Certified correlations of a spin-½ Heisenberg branched chain with six sites and one pendant spin per cell

Each cell n ∈ ℤ has spins aₙ, bₙ, cₙ, dₙ, fₙ and gₙ of length ½ (ħ = 1), and

H = Σₙ [aₙ·bₙ + aₙ·cₙ + fₙ·aₙ₊₁ + bₙ·dₙ + cₙ·fₙ + dₙ·gₙ].

Bound the mean of O = cₙ·fₙ, averaged over n, in every ground state, and then other correlations.

Bounds, including those on probabilities, are rounded outwards (lower ones down, upper ones up). Widths and probabilities come from the printed bounds.

The spectrum of O runs from −0.75 to 0.25. A matrix-product state of bond dimension χ = 48 has energy at most U = −2.6277 per cell. A ground state of H is a trial state for H + tΣₙO, so if that operator's energy is at least L(t), then t⟨O⟩ ≥ L(t) − U.

For t = 2, that operator is the sum of the translates of

K = a₁·b₁ + a₁·c₁ + f₁·a₂ + b₁·d₁ + 3 c₁·f₁ + d₁·g₁.

The sectors of K begin at −4.0062 for total spin ½, −3.295 for 3/2, −1.591 for 5/2 and 2 for 7/2. So ⟨O⟩ ≥ (−4.007 + 2.6277)/2 ≥ −0.690.

For t = −0.5, take

K = a₂·b₂ + a₂·c₂ + 0.75 f₁·a₂ + 0.25 f₂·a₃ + b₂·d₂ + 0.5 c₂·f₂ + d₂·g₂.

The cluster also holds g₁, which this operator leaves free but the sectors count. The lowest sectors of K begin at −2.3994 for total spin ½, −2.3994 for 3/2 and −1.951 for 5/2. So ⟨O⟩ ≤ (−2.400 + 2.6277)/(−0.5) ≤ −0.455.

Averaged over translations, any state's density matrix on the consecutive sites f₁, g₁, a₂, b₂, c₂, d₂, f₂, g₂, a₃, b₃, c₃ (written f₁…c₃) has equal marginals on its first and last five spins. Minimizing the energy over all such matrices, at round values of t picked with hindsight from the optimization below, gives:

t | L(t) | ⟨O⟩
−1 | −2.188 | ≤ −0.439
−0.5 | −2.388 | ≤ −0.479
−0.2 | −2.5390 | ≤ −0.443
0.2 | −2.7680 | ≥ −0.702
0.5 | −2.955 | ≥ −0.655
1 | −3.286 | ≥ −0.659

With t optimized for each side, and shown rounded, the interval closes as follows. Each row rests on separate certificates, which are not printed. Widths are fractions of the operator's spectral range.

best cluster tried of each length, by L(0) | L(0) | best t (lower, upper) | ⟨O⟩ | width | time
a₁…a₂ | −2.837 | 1.83, −1.22 | −0.689 to 0.046 | 74% | 0.2 s
b₁…c₂ | −2.756 | 4.5, −0.97 | −0.739 to −0.408 | 33% | 0.08 s
f₁…a₃ | −2.663 | 0.881, −0.586 | −0.665 to −0.466 | 20% | 0.1 s
f₁…b₃ | −2.660 | 0.80, −0.56 | −0.661 to −0.467 | 19% | 0.4 s
f₁…c₃ | −2.651 | 0.64, −0.453 | −0.653 to −0.480 | 17% | 2 s

Without any U, f₁…c₃ allows −0.75 to 0.25; with U = −1.49999 (χ = 1), −0.75 to 0.25; with U = −2.103 (χ = 2), −0.75 to 0.085; with U = −2.549 (χ = 4), −0.718 to −0.364; with U = −2.62269 (χ = 8), −0.660 to −0.469.

The same method bounds other means. The last two columns, from the density matrix that gives L(0) and from the trial state, are uncertified.

operator | spectral range | proved on f₁…c₃ | width | at L(0) | trial state
aₙ·bₙ | 1 | −0.593 to −0.352 | 24% | −0.484 | −0.514
aₙ·cₙ | 1 | −0.427 to −0.196 | 23% | −0.317 | −0.286
bₙ·dₙ | 1 | −0.453 to −0.194 | 26% | −0.325 | −0.311
cₙ·fₙ | 1 | −0.653 to −0.480 | 17% | −0.574 | −0.587
dₙ·gₙ | 1 | −0.707 to −0.525 | 18% | −0.633 | −0.643
bₙ·cₙ | 1 | 0.113 to 0.222 | 11% | 0.178 | 0.170
cₙ·dₙ | 1 | −0.183 to 0.001 | 18% | −0.089 | −0.081
dₙ·fₙ | 1 | 0.007 to 0.158 | 15% | 0.091 | 0.084
fₙ·gₙ | 1 | −0.244 to −0.021 | 22% | −0.130 | −0.121

These averages over n have consequences. The spins aₙ and bₙ are entangled for at least some n, as −0.352 < −0.25, the limit for separable states, and form a singlet with mean probability 60.2 to 84.3%. The spins cₙ and fₙ are entangled for at least some n, as −0.48 < −0.25, and form a singlet with mean probability 73.0 to 90.3%. The spins dₙ and gₙ are entangled for at least some n, as −0.525 < −0.25, and form a singlet with mean probability 77.5 to 95.7%. The sign of ⟨cₙ·dₙ⟩ stays open.